Electrons at fillings 1/9, 2/7 and 1/2 of a Landau level that is 90% n = 1 and 10% n = 0, with softened Coulomb repulsion

Spin-polarized electrons on the infinite plane are confined to a Landau level that is 90% n = 1 and 10% n = 0, with ν particles per flux quantum. Lengths are in magnetic lengths ℓ, and energies in e²/ℓ. The Coulomb law is softened over a length 1.5. The pair potential is v(r) = 1/√(r² + 2.25), with transform v̂(k) = 2π exp(−1.5k)/k. The level's form factor is F = 1 − (9/20)x, with x = k². We bound ε, the least interaction energy per particle less the uniform mean field, in this projected model.

Bounds are rounded outwards: lower ones and their terms down, and upper ones (the trial states' energies) up. Gaps and percentages come from the printed numbers.

The guiding centres Rⱼ have a structure factor s = ⟨|Σⱼ exp(ik·Rⱼ)|²⟩/N ≥ 0, averaged over angles and without the mean density's peak. Write x = k² and [f] = ∫s f exp(−x/2) dx. A particle has on average aₘ = 2ν − 2(−1)ᵐ + [Lₘ] ≥ 0 partners of relative angular momentum m, with Laguerre's Lₘ(x). The statistics make aₘ = 0 for even m. With U = (1 − (9/20)x)² v̂/(4π), ε = ε₀ + [U]/2, where ε₀ = −½∫U exp(−x/2) dx = −0.20357, rounded down. Since s ≥ 0, any W ≤ U has [W] ≤ [U]. A certificate is a W whose moment the constraints bound from below. Interval arithmetic proves each inequality for all x > 0.

Those are the pair constraints. For three-fermion operators O, ⟨O†O + OO†⟩ ≥ 0 gives matrix conditions on the same unknowns. T2 is for a pair with odd m and a hole with angular momentum j about it, up to some m + j. Its diagonal is aₘ/4 + [ψ] ≥ 1, where ψ = 2(i!/(i + l)!) xˡ Lᵢ⁽ˡ⁾(x)² exp(−x/2), i = min(m, j) and l = |m − j|. T1 is for three particles, up to some total angular momentum, and starts with 3a₁ + a₃ ≥ 16 − 16/(3ν).

ν = 1/9.
W = 0.0887L₀ + 0.0622L₁ + 0.0428L₂ + 0.0276L₃ + 0.016L₄ + 0.0089L₅ + 0.004L₆ + 0.0016L₇ = 0.2518 − 0.3743x + 0.4042x²/2 − 0.3166x³/6 + 0.1765x⁴/24 − 0.0665x⁵/120 + 0.0152x⁶/720 − 0.0016x⁷/5040 ≤ U

x | 0.5 | 1 | 2 | 3.9 | 7 | 9.5 | 15
U | 0.1470 | 0.0337 | 0.0004 | 0.0075 | 0.0165 | 0.0171 | 0.0128
W | 0.1090 | 0.0337 | −0.0093 | 0.0072 | 0.0014 | 0.0161 | −0.2656

So [W] = 0.1024 − 0.5036ν + 0.0622a₁ + 0.0276a₃ + 0.0089a₅ + 0.0016a₇, and ε ≥ −0.20357 + 0.02322 = −0.18035.

ν = 2/7.
W = 0.0099L₀ + 0.00487L₁ + 0.00413L₂ + 0.00191L₃ + 0.00046L₄ − 0.00012L₆ = 0.02115 − 0.01998x + 0.01082x²/2 − 0.00135x³/6 − 0.00134x⁴/24 + 0.00072x⁵/120 − 0.00012x⁶/720 ≤ U

x | 0.5 | 1 | 2.1 | 4 | 7.2 | 10 | 14.7
U | 0.1470 | 0.0337 | 0.0001 | 0.0080 | 0.0167 | 0.0169 | 0.0131
W | 0.0125 | 0.0063 | 0.0001 | 0.0046 | 0.0166 | 0.0124 | 0.0114

So [W] = 0.01518 − 0.0423ν + 0.00487a₁ + 0.00191a₃, and ε ≥ −0.20357 + 0.00154 = −0.20203.

ν = 1/2. Use T2 for m = 1 and j = 2, with ψ = x(2 − x)² exp(−x/2). The optimum with pair constraints alone violates it, with a₁/4 + [ψ] = 0.722.
W = 0.00613L₀ + 0.0032725L₁ + 0.00223L₂ + 0.00097L₃ + 0.00145ψ = 0.0126025 − 0.0106425x + 0.00514x²/2 − 0.00097x³/6 + 0.00145ψ ≤ U

x | 0.5 | 1 | 2.1 | 4 | 7.5 | 10 | 15
U | 0.1470 | 0.0337 | 0.0001 | 0.0080 | 0.0169 | 0.0169 | 0.0128
W | 0.0092 | 0.0052 | 0.0001 | 0.0039 | 0.0169 | 0.0078 | −0.1124

So [W] ≥ 0.00225 + 0.00145(a₁/4 + [ψ] − 1) + 0.00097(3a₁ + a₃ − 16/3), and ε ≥ −0.20357 + 0.00112 = −0.20245.

Upper bounds come from Hartree–Fock states. Uniform occupation gives νε₀, and each density wave adds its direct energy less its exchange.

State | ν = 1/9 | ν = 2/7 | ν = 1/2
uniform occupation | −0.0226 | −0.0581 | −0.1017
stripes | −0.1428 (period 7) | −0.1735 (period 5.4) | −0.1856 (period 5.1)
triangular Wigner crystal | −0.1698 | −0.1875 | −0.1880
triangular crystal of 2-particle bubbles | −0.1140 | −0.1792 | −0.1894
triangular crystal of 3-particle bubbles | – | −0.1585 | −0.1873

Optimized lower bounds follow, first from the pair constraints up to a given m, and last with one group of them left out.

Constraints | ν = 1/9 | ν = 2/7 | ν = 1/2 | Time
s ≥ 0 alone | −0.2036 | −0.2036 | −0.2036 | –
m ≤ 1 | −0.2036 | −0.2036 | −0.2036 | 0.04 s
m ≤ 3 | −0.1951 | −0.2024 | −0.2031 | 0.05 s
m ≤ 5 | −0.1857 | −0.2022 | −0.2031 | 0.07 s
m ≤ 7 | −0.1802 | −0.2021 | −0.2031 | 0.07 s
m ≤ 11 | −0.1760 | −0.2019 | −0.2030 | 0.08 s
m ≤ 15 | −0.1754 | −0.2019 | −0.2029 | 0.1 s
m ≤ 19 | −0.1754 | −0.2018 | −0.2029 | 0.1 s
pairs and T1 to 15 | −0.1754 | −0.2018 | −0.2017 | 0.2 s
pairs and T2 to 4 | −0.1754 | −0.2018 | −0.2025 | 0.2 s
pairs and T2 to 10 | −0.1754 | −0.2004 | −0.2016 | 0.3 s
pairs and T1 to 15 and T2 to 16 | −0.1754 | −0.1990 | −0.2004 | 1.3 s
m ≤ 19 without the statistics' zeros | −0.1754 | −0.2021 | −0.2031 | –
m ≤ 19 without aₘ ≥ 0 | −0.2024 | −0.2026 | −0.2029 | –

With gaps relative to the best trial state's gain over uniform occupation:
At ν = 1/9, −0.1754 ≤ ε ≤ −0.1698 (3.8%); T1 and T2 add nothing visible to the pair constraints.
At ν = 2/7, −0.1990 ≤ ε ≤ −0.1875 (8.9%); T1 and T2 close 20% of the gap that pairs leave.
At ν = 1/2, −0.2004 ≤ ε ≤ −0.1894 (13%); T1 and T2 close 19% of the gap that pairs leave.

The first amplitudes at the relaxations' optima are uncertified, and 0 means under 0.0005.

m | 1 | 3 | 5 | 7
pseudopotential Vₘ | 0.324 | 0.256 | 0.211 | 0.182
ν = 1/9: aₘ with pair constraints | 0 | 0 | 0 | 0
with T1 and T2 | 0 | 0 | 0 | 0
in the best trial state | 0 | 0.0007 | 0.01 | 0.06
ν = 2/7: aₘ with pair constraints | 0 | 0 | 2.73 | 3.58
with T1 and T2 | 0 | 0.80 | 1.88 | 0.67
in the best trial state | 0.13 | 0.89 | 1.81 | 1.74
ν = 1/2: aₘ with pair constraints | 1.30 | 0.41 | 5.08 | 1.87
with T1 and T2 | 1.14 | 1.92 | 2.45 | 1.59
in the best trial state | 1.45 | 1.64 | 2.28 | 2.47